Densest packings on the chain that avoid given separations

The infinite chain has a site at every integer x, and R is the distance between two sites. Each site has an occupation n = 0 or 1. Pairs fall into symmetry classes, and no two particles may form a pair of an excluded class.

class | R² | example | pairs per site
1 | 1 | 0 to 1 | 1
2 | 4 | 0 to 2 | 1
3 | 9 | 0 to 3 | 1
4 | 16 | −3 to 1 | 1
5 | 25 | −4 to 1 | 1
6 | 36 | −4 to 2 | 1
7 | 49 | −5 to 2 | 1
8 | 64 | −5 to 3 | 1

Bound the greatest density θ of this hard-core gas, over all configurations, when the excluded classes are {1, 2, 3, 4, 5}, {1, 2, 3, 4, 5, 6}, {1, 2, 3, 4, 5, 6, 7} or {1, 2, 3, 4, 5, 6, 7, 8}.

An inequality that holds in every state of a small cluster can be averaged over all the cluster's symmetry images. That makes it a linear constraint on θ = ⟨n⟩ in any configuration, periodic or not. Below, a, b, c, … are the values on a cluster's sites, in order, and brackets give the classes of their pairs.

Excluding {1, 2, 3, 4, 5}.
On the pair a at 0, b at 1 [excluded], ⟨(1−a)(1−b)⟩ = 1 − 2θ ≥ 0. Hence θ ≤ 1/2.
On the straight row a at 0, b at 1, c at 2 [all pairs excluded], only one particle fits, so 1 − 3θ ≥ 0. Hence θ ≤ 1/3.
On the straight row a at −2, b at −1, c at 0, d at 1, e at 2, f at 3 [all pairs excluded], only one particle fits, so 1 − 6θ ≥ 0. Hence θ ≤ 1/6.
With particles only where x ≡ 0 mod 6 (6-site cell), θ = 1/6 is attained.

Excluding {1, 2, 3, 4, 5, 6}.
On the straight row a at −2, b at −1, c at 0, d at 1, e at 2, f at 3, g at 4 [all pairs excluded], only one particle fits, so 1 − 7θ ≥ 0. Hence θ ≤ 1/7.
With particles only where x ≡ 0 mod 7 (7-site cell), θ = 1/7 is attained.

Excluding {1, 2, 3, 4, 5, 6, 7}.
On the straight row a at −3, b at −2, c at −1, d at 0, e at 1, f at 2, g at 3, k at 4 [all pairs excluded], only one particle fits, so 1 − 8θ ≥ 0. Hence θ ≤ 1/8.
With particles only where x ≡ 0 mod 8 (8-site cell), θ = 1/8 is attained.

Excluding {1, 2, 3, 4, 5, 6, 7, 8}.
On the straight row a at −3, b at −2, c at −1, d at 0, e at 1, f at 2, g at 3, k at 4, l at 5 [all pairs excluded], only one particle fits, so 1 − 9θ ≥ 0. Hence θ ≤ 1/9.
With particles only where x ≡ 0 mod 9 (9-site cell), θ = 1/9 is attained.

excluded classes | sites in the largest cluster that the bound uses | upper bound | packing's density | gap relative to that density
{1, 2, 3, 4, 5} | 6 | 1/6 | 1/6 | 0
{1, 2, 3, 4, 5, 6} | 7 | 1/7 | 1/7 | 0
{1, 2, 3, 4, 5, 6, 7} | 8 | 1/8 | 1/8 | 0
{1, 2, 3, 4, 5, 6, 7, 8} | 9 | 1/9 | 1/9 | 0